Freezing one spin at a time: a lower bound for an eight-site piece of the triangular lattice in the attractive Hubbard model

The sites, with one orbital each, lie on a triangular grid:

 1   2   3   4
   5   6   7   8

The 13 nearest-neighbour bonds are 1–2–3–4, 5–6–7–8, 1–5, 2–5, 2–6, 3–6, 3–7, 4–7 and 4–8. The Hamiltonian is H = −t Σ hᵢⱼ + U Σ nᵢ↑nᵢ↓, where hᵢⱼ = Σσ (c†ᵢσ cⱼσ + h.c.) hops along a bond. Here t = 1 and U = −2, so energies are in units of t.

We bound E₀, the lowest energy of this finite lattice model with eight electrons, from below using only 8×8 matrices.

Bounds are rounded outwards (lower ones down, upper ones up), unless marked “about”. Gaps and percentages come from the printed numbers.

The one-electron levels are −3.477, −2.115, −0.448, 0.254, 1 (twice), 1.861 and 1.925, so eight free electrons close a shell below a gap of 0.746. Minimizing the one-body part and the interaction separately gives about −19.57. From above, the best determinant found gives −15.817 and a Lanczos vector of spin 0 over 4900 determinants gives E₀ ≤ −16.241, a correlation energy of 0.424.

Every multiplet has a state with four electrons of each spin. Write H = H↑ + H↓, where H↑ has the up spins' one-body terms and half of the interaction. The down electrons don't move in H↑ (a Falicov–Kimball model), so its minimum is found by freezing them on four sites, lowering those by 1, and filling the lowest four levels. H↓ has the same minimum. There are 70 patterns, in 38 symmetry classes, and all were bounded in interval arithmetic in <0.01 s. These are the lowest eight and the highest two. A bond is cut if just one of its ends holds a frozen electron.

frozen on | equivalent patterns | bonds cut | moving electrons there | energy ≥
{1, 3, 6, 8} | 1 | 10 | 2.84 | −8.3786
{1, 3, 5, 8} | 2 | 9 | 2.80 | −8.2756
{1, 3, 4, 6} | 2 | 9 | 2.67 | −8.2285
{1, 3, 4, 8} | 2 | 7 | 2.67 | −8.2216
{1, 3, 5, 6} | 2 | 7 | 2.59 | −8.2152
{1, 3, 6, 7} | 2 | 8 | 2.68 | −8.1966
{1, 2, 3, 6} | 2 | 6 | 2.54 | −8.1389
{1, 3, 4, 5} | 2 | 8 | 2.63 | −8.1265
{1, 4, 5, 7} | 2 | 8 | 2.34 | −7.9032
{1, 2, 7, 8} | 1 | 8 | not unique | −7.8222

With {1, 3, 6, 8} frozen, the filled levels are −4.014, −2.523, −1.356 and −0.485, and the next is 0.567. No pattern cuts more than its 10 bonds. Before rounding, the filled levels add up to the table's first energy, so E₀ ≥ 2×(−8.3786) = −16.7572. That closes 84% of the distance from −19.57 to the upper bound and leaves 122% of the correlation energy.

Nothing yet makes the frozen and the moving electrons share one density, as the two spins do at Sᶻ = 0 in any multiplet. Adding Σ wᵢ(nᵢ↑ − nᵢ↓) to H↑ and subtracting it from H↓ leaves H unchanged, and keeps the halves mirror images. A moving electron now pays wᵢ and a frozen one −wᵢ. The table gives mean densities per spin and site for the pattern above, each rounded on its own, and tuned values of w, with w₁ = 0.

equivalent sites | frozen | moving | trial state | w
1, 8 | 1 | 0.70 | 0.62 | 0
2, 7 | 0 | 0.26 | 0.32 | 0.22
3, 6 | 1 | 0.71 | 0.63 | 0.04
4, 5 | 0 | 0.32 | 0.43 | 0.17

lowest patterns now | bonds cut | filled levels' sum ≥ | Σw over the pattern | energy ≥
{1, 3, 6, 8} | 10 | −8.1041 | 0.08 | −8.1841
{1, 3, 5, 8} | 9 | −7.9697 | 0.21 | −8.1797
{2, 4, 5, 7} | 10 | −7.3968 | 0.78 | −8.1768
{2, 4, 5, 6} | 8 | −7.5768 | 0.6 | −8.1768
{2, 3, 4, 7} | 7 | −7.5118 | 0.65 | −8.1618
{1, 3, 6, 7} | 8 | −7.8593 | 0.3 | −8.1593

So E₀ ≥ 2×(−8.1841) = −16.3682, and the gap shrinks by 75%, to 30% of the correlation energy. For other U and electron numbers N the same steps give:

U | N | a lowest pattern at w = 0 | bonds cut | E₀ ≥ | with tuned w | E₀ ≤ (determinant)
−4 | 8 | {1, 3, 6, 8} | 10 | −22.790 | −22.273 | −20.923
0.5 | 8 | {2, 4, 5, 7} | 10 | −10.762 | −10.608 | −10.550
2 | 8 | {2, 4, 5, 7} | 10 | −8.758 | −8.268 | −7.512
4 | 8 | {2, 4, 5, 7} | 10 | −6.790 | −6.267 | −4.479
8 | 8 | {2, 4, 5, 7} | 10 | −4.417 | −4.128 | −2.424
16 | 8 | {2, 4, 5, 7} | 10 | −2.454 | −2.354 | −1.240
−2 | 2 | {3} | 4 | −7.452 | −7.364 | −7.274
−2 | 4 | {2, 7} | 8 | −12.683 | −12.482 | −12.232
−2 | 6 | {1, 4, 6} | 9 | −15.163 | −15.038 | −14.434
−2 | 10 | {1, 3, 4, 5, 8} | 8 | −17.055 | −16.998 | −16.287
−2 | 12 | {1, 2, 4, 5, 7, 8} | 6 | −17.575 | −17.292 | −16.903
−2 | 14 | {1, 2, 3, 4, 5, 7, 8} | 4 | −16.773 | −16.649 | −16.366